A sum of squares for the transverse-field Ising model on two triangles that share a side

Each site has a spin ½ with Pauli matrices X, Y, Z, and a string is a product of these. Enclose the lowest eigenvalue E₀ of
  (a) H = −Z₁Z₂ − Z₁Z₃ − 3Z₂Z₃ − Z₂Z₄ − Z₃Z₄ − 2X₁ − 2X₂ − 2X₃ − 2X₄
  (b) H = 2Z₁Z₂ + 2Z₁Z₃ + 2Z₂Z₃ + 2Z₂Z₄ + 2Z₃Z₄ − X₁ − 2X₂ − 2X₃ − X₄

Bounds are rounded outwards (lower ones down, upper ones up). Unless stated otherwise, percentages come from the rounded numbers as printed.

(a) Giving each term its own lowest eigenvalue, E₀ ≥ −15. The aim is to write the energy as a constant plus squares A†A, whose means cannot be negative. H is unchanged by the site permutations (1 4) and (2 3). Average the ground state over the group that these generate, and write ≃ between operators that then have equal means. Then H ≃ −4Z₁Z₂ − 3Z₂Z₃ − 4X₁ − 4X₂. In A†A, two strings with real coefficients leave a cross term only if they commute, and a relative factor i reverses that. Take
  A₁ = 3 − 4Z₂Z₄ − X₂ + 3iZ₂Y₄
    A₁†A₁ = 35 − 24Z₂Z₄ − 6X₂ − 24X₄ − 6Y₂Y₄ ≃ 35 − 24Z₁Z₂ − 6X₂ − 24X₁ − 6Y₁Y₂
  A₂ = 3 − 2Z₂Z₃ − 2X₂ − iZ₂Y₄
    A₂†A₂ = 18 − 12Z₂Z₃ − 12X₂ + 4Y₂Y₄ ≃ 18 − 12Z₂Z₃ − 12X₂ + 4Y₁Y₂
Let W = 2A₁†A₁ + 3A₂†A₂, and compare it with the energy term by term:
operator | coefficient in W | in 12H
Z₁Z₂ | 2·(−24) = −48 | −48
Z₂Z₃ | 3·(−12) = −36 | −36
X₁ | 2·(−24) = −48 | −48
X₂ | 2·(−6) + 3·(−12) = −48 | −48
Y₁Y₂ | 2·(−6) + 3·4 = 0 | 0
1 | 2·35 + 3·18 = 124 | 0
So 12H ≃ W − 124. As ⟨W⟩ ≥ 0, E₀ ≥ −31/3 ≥ −10.3334.

For an upper bound, start from the state with X₁ = X₂ = X₃ = X₄ = 1. With c = cos θ and s = sin θ, U = exp(iθG/2) has U†PU = cP + i·sPG if P anticommutes with G. Apply U in turn for
  G = Z₂Y₃, c₁ = 4/5, s₁ = 3/5
  G = Z₃Y₄, c₂ = 12/13, s₂ = 5/13
  G = Y₁Z₃, c₃ = 12/13, s₃ = 5/13
  G = Y₂Z₄, c₄ = 40/41, s₄ = 9/41
Only products of the fixed strings have nonzero means in the starting state, so ⟨Z₁Z₂⟩ = s₁s₃c₄ + c₁s₂s₃s₄ = 1740/6929, ⟨Z₁Z₃⟩ = s₃ = 5/13, ⟨Z₂Z₃⟩ = s₁c₄ + c₁s₂s₄ = 348/533, ⟨Z₂Z₄⟩ = s₁s₂c₄ + c₁s₄ = 1068/2665, ⟨Z₃Z₄⟩ = s₂ = 5/13, ⟨X₁⟩ = c₃ = 12/13, ⟨X₂⟩ = c₁c₄ − s₁s₂s₄ = 389/533, ⟨X₃⟩ = c₁c₂c₃ = 576/845, ⟨X₄⟩ = c₂c₄ = 480/533. This gives ⟨H⟩ = −1740/6929 − 5/13 − 3·(348/533) − 1068/2665 − 5/13 − 2·(12/13) − 2·(389/533) − 2·(576/845) − 2·(480/533) ≤ −9.8500.

Hence −10.3334 ≤ E₀ ≤ −9.8500, a gap of 4.9% of the trial energy's depth below the spectrum's mean (at 0). Numerically (uncertified) E₀ ≈ −10.0473, so the lower bound has 59% of the slack. Of the unrounded lower bound's slack in the ground state, in shares rounded to add up, the squares in turn hold 10%, 90%.

(b) Term by term, E₀ ≥ −16. Average as before. Then H ≃ 8Z₁Z₂ + 2Z₂Z₃ − 2X₁ − 4X₂. Take
  A₁ = 10 + 3Z₂Z₃ + 10Z₂Z₄ + 2Z₃Z₄ − 5X₂ + iY₂Z₃ − 5iZ₂Y₄ + iZ₃Y₄
    A₁†A₁ = 265 + 100Z₂Z₃ + 212Z₂Z₄ + 100Z₃Z₄ − 94X₂ − 96X₄ + 52Y₂Y₄ ≃ 265 + 100Z₂Z₃ + 312Z₁Z₂ − 94X₂ − 96X₁ + 52Y₁Y₂
  A₂ = 4 − 6X₃ + 3iZ₁Y₃ + 2iZ₃Y₄
    A₂†A₂ = 65 − 48X₃ + 36Z₁Z₃ − 24Y₃Y₄ ≃ 65 − 48X₂ + 36Z₁Z₂ − 24Y₁Y₂
Let W = A₁†A₁ + 2A₂†A₂:
operator | in W | in 48H
Z₁Z₂ | 312 + 2·36 = 384 | 384
Z₂Z₃ | 100 | 96
X₁ | −96 | −96
X₂ | −94 + 2·(−48) = −190 | −192
Y₁Y₂ | 52 + 2·(−24) = 4 | 0
1 | 265 + 2·65 = 395 | 0
So 48H ≃ W − 395 − 4Z₂Z₃ − 2X₂ − 4Y₁Y₂. As ⟨W⟩ ≥ 0 and no string's mean exceeds 1 in size, E₀ ≥ (−395 − 4 − 2 − 4)/48 = −135/16 = −8.4375.

For an upper bound, start from the state with X₁ = X₂ = X₃ = X₄ = 1. Apply U in turn for
  G = Y₂Z₄, c₁ = 4/5, s₁ = −3/5
  G = Y₁Z₂, c₂ = 4/5, s₂ = −3/5
  G = Y₃Z₄, c₃ = 15/17, s₃ = −8/17
  G = Y₁Z₃, c₄ = 12/13, s₄ = −5/13
Then ⟨Z₁Z₂⟩ = s₂c₄ + s₁c₂s₃s₄ = −708/1105, ⟨Z₁Z₃⟩ = s₁s₂s₃c₄ + c₂s₄ = −2564/5525, ⟨Z₂Z₃⟩ = s₁s₃ = 24/85, ⟨Z₂Z₄⟩ = s₁ = −3/5, ⟨Z₃Z₄⟩ = s₃ = −8/17, ⟨X₁⟩ = c₂c₄ − s₁s₂s₃s₄ = 744/1105, ⟨X₂⟩ = c₁c₂ = 16/25, ⟨X₃⟩ = c₃c₄ = 180/221, ⟨X₄⟩ = c₁c₃ = 12/17. This gives ⟨H⟩ = 2·(−708/1105) + 2·(−2564/5525) + 2·(24/85) + 2·(−3/5) + 2·(−8/17) − 744/1105 − 2·(16/25) − 2·(180/221) − 12/17 = −8922/1105 ≤ −8.0742.

Hence −8.4375 ≤ E₀ ≤ −8.0742, a gap of 4.5% of the trial energy's depth below the spectrum's mean (at 0). Numerically E₀ ≈ −8.2473, so the lower bound has 52% of the slack. The squares hold 19%, 15%, and the leftover terms 66%.